Free fermions in disguise: an open chain of eight spins with multi-spin terms

Each site has a spin ½ with Pauli matrices X, Y, Z, and a string is a product of these. Enclose the lowest eigenvalue E₀ of
  (a) H = −2X₁ − Z₁X₂ − 2Z₁Z₂X₃ − 2Z₂Z₃X₄ − Z₃Z₄X₅ − Z₃Z₄Z₅X₆ − Z₅Z₆X₇ − Z₆Z₇X₈
  (b) H = −X₁ − 2Z₁X₂ − 2Z₁Z₂X₃ − 2Z₂Z₃X₄ − 2Z₃Z₄X₅ − 2Z₃Z₄Z₅X₆ − Z₅Z₆X₇ − 2Z₆Z₇X₈
  (c) H = −X₁ − 2Z₁X₂ − Z₁Z₂X₃ − 2Z₂Z₃X₄ − 2Z₃Z₄X₅ − Z₃Z₄Z₅X₆ − 2Z₅Z₆X₇ − 2Z₆Z₇X₈
  (d) H = −3X₁ − 3Z₁X₂ − 2Z₁Z₂X₃ − 2Z₂Z₃X₄ − Z₃Z₄X₅ − 2Z₃Z₄Z₅X₆ − 2Z₅Z₆X₇ − Z₆Z₇X₈

Bounds, including intermediate ones, are rounded outwards (lower ones down, upper ones up). Percentages come from the rounded numbers as printed.

(a) A sum Σ aP of mutually anticommuting strings squares to Σ a², so it is at least −√(Σ a²). Splitting the terms into such groups,
  −2X₁ − Z₁X₂ ≥ −√(4 + 1) = −√5
  −2Z₁Z₂X₃ − 2Z₂Z₃X₄ − Z₃Z₄X₅ − Z₃Z₄Z₅X₆ ≥ −√(4 + 4 + 1 + 1) = −√10
  −Z₅Z₆X₇ − Z₆Z₇X₈ ≥ −√(1 + 1) = −√2
and E₀ ≥ −√2 − √5 − √10 ≥ −6.8126.

Among earlier terms, the j-th anticommutes with just those from number k on, where k = 1, 1, 2, 3, 3, 5, 6 for j = 2 to 8. As k never falls, the anticommutation graph is a unit interval graph, with no claw and no chordless cycle beyond triangles. By the theorem of Fendley and of Elman, Chapman and Flammia, the levels are then all the sums Σ ±ε, where the 1/ε² are the roots of Q(u), the sum over commuting subsets of terms of Π(−u·coefficient²). Let Qⱼ be Q for the first j terms. A subset either omits the j-th term or omits its neighbours. From Q₀ = 1,
  Q₁ = Q₀ − 4uQ₀ = 1 − 4u
  Q₂ = Q₁ − uQ₀ = 1 − 5u
  Q₃ = Q₂ − 4uQ₀ = 1 − 9u
  Q₄ = Q₃ − 4uQ₁ = 1 − 13u + 16u²
  Q₅ = Q₄ − uQ₂ = 1 − 14u + 21u²
  Q₆ = Q₅ − uQ₂ = 1 − 15u + 26u²
  Q₇ = Q₆ − uQ₄ = 1 − 16u + 39u² − 16u³
  Q₈ = Q₇ − uQ₅ = 1 − 17u + 53u² − 37u³
So x = ε² is a root of x³ − 17x² + 53x − 37 = (x − 1)(x² − 16x + 37):
  ε² = 1, so ε = 1
  ε² = 8 − 3√3, so 1.674 < ε < 1.675
  ε² = 8 + 3√3, so 3.632 < ε < 3.633

Hence E₀ ≥ −1 − 1.675 − 3.633 = −6.308 and E₀ ≤ −6.306, with a gap of at least 2 to the next distinct level. Numerically (uncertified) E₀ ≈ −6.3071, so the first bound was 8.0% too low.

(b) Grouping the terms,
  −X₁ − 2Z₁X₂ ≥ −√(1 + 4) = −√5
  −2Z₁Z₂X₃ − 2Z₂Z₃X₄ − 2Z₃Z₄X₅ − 2Z₃Z₄Z₅X₆ ≥ −√(4 + 4 + 4 + 4) = −4
  −Z₅Z₆X₇ − 2Z₆Z₇X₈ ≥ −√(1 + 4) = −√5
and E₀ ≥ −4 − 2√5 ≥ −8.4722.

From Q₀ = 1,
  Q₁ = Q₀ − uQ₀ = 1 − u
  Q₂ = Q₁ − 4uQ₀ = 1 − 5u
  Q₃ = Q₂ − 4uQ₀ = 1 − 9u
  Q₄ = Q₃ − 4uQ₁ = 1 − 13u + 4u²
  Q₅ = Q₄ − 4uQ₂ = 1 − 17u + 24u²
  Q₆ = Q₅ − 4uQ₂ = 1 − 21u + 44u²
  Q₇ = Q₆ − uQ₄ = 1 − 22u + 57u² − 4u³
  Q₈ = Q₇ − 4uQ₅ = 1 − 26u + 125u² − 100u³
So x = ε² is a root of x³ − 26x² + 125x − 100 = (x − 20)(x − 5)(x − 1):
  ε² = 20, so ε = 2√5
  ε² = 5, so ε = √5
  ε² = 1, so ε = 1

Hence E₀ = −1 − 3√5 ≈ −7.7082, with a gap of at least 2 to the next distinct level. Numerically E₀ ≈ −7.7082, so the first bound was 9.9% too low.

(c) Grouping the terms,
  −X₁ − 2Z₁X₂ ≥ −√(1 + 4) = −√5
  −Z₁Z₂X₃ − 2Z₂Z₃X₄ − 2Z₃Z₄X₅ − Z₃Z₄Z₅X₆ ≥ −√(1 + 4 + 4 + 1) = −√10
  −2Z₅Z₆X₇ − 2Z₆Z₇X₈ ≥ −√(4 + 4) = −2√2
and E₀ ≥ −2√2 − √5 − √10 ≥ −8.2268.

From Q₀ = 1,
  Q₁ = Q₀ − uQ₀ = 1 − u
  Q₂ = Q₁ − 4uQ₀ = 1 − 5u
  Q₃ = Q₂ − uQ₀ = 1 − 6u
  Q₄ = Q₃ − 4uQ₁ = 1 − 10u + 4u²
  Q₅ = Q₄ − 4uQ₂ = 1 − 14u + 24u²
  Q₆ = Q₅ − uQ₂ = 1 − 15u + 29u²
  Q₇ = Q₆ − 4uQ₄ = 1 − 19u + 69u² − 16u³
  Q₈ = Q₇ − 4uQ₅ = 1 − 23u + 125u² − 112u³
So x = ε² is a root of x³ − 23x² + 125x − 112:
  1.05 < ε < 1.06, where it goes from about −0.80 to 0.83
  2.56 < ε < 2.57, where it goes from about 0.83 to −1.6
  3.91 < ε < 3.92, where it goes from about −3.5 to 6.3

Hence E₀ ≥ −1.06 − 2.57 − 3.92 = −7.55 and E₀ ≤ −7.520, with a gap of at least 2.1 to the next distinct level. Numerically E₀ ≈ −7.5319, so the first bound was 9.2% too low.

(d) Grouping the terms,
  −3X₁ − 3Z₁X₂ − 2Z₁Z₂X₃ ≥ −√(9 + 9 + 4) = −√22
  −2Z₂Z₃X₄ − Z₃Z₄X₅ ≥ −√(4 + 1) = −√5
  −2Z₃Z₄Z₅X₆ − 2Z₅Z₆X₇ − Z₆Z₇X₈ ≥ −√(4 + 4 + 1) = −3
and E₀ ≥ −3 − √5 − √22 ≥ −9.9265.

From Q₀ = 1,
  Q₁ = Q₀ − 9uQ₀ = 1 − 9u
  Q₂ = Q₁ − 9uQ₀ = 1 − 18u
  Q₃ = Q₂ − 4uQ₀ = 1 − 22u
  Q₄ = Q₃ − 4uQ₁ = 1 − 26u + 36u²
  Q₅ = Q₄ − uQ₂ = 1 − 27u + 54u²
  Q₆ = Q₅ − 4uQ₂ = 1 − 31u + 126u²
  Q₇ = Q₆ − 4uQ₄ = 1 − 35u + 230u² − 144u³
  Q₈ = Q₇ − uQ₅ = 1 − 36u + 257u² − 198u³
So x = ε² is a root of x³ − 36x² + 257x − 198:
  0.93 < ε < 0.94, where it goes from about −2.0 to 1.7
  2.91 < ε < 2.92, where it goes from about 4.0 to −4.0
  5.16 < ε < 5.17, where it goes from about −0.94 to 48

Hence E₀ ≥ −0.94 − 2.92 − 5.17 = −9.03 and E₀ ≤ −9.000, with a gap of at least 1.86 to the next distinct level. Numerically E₀ ≈ −9.0107, so the first bound was 10% too low.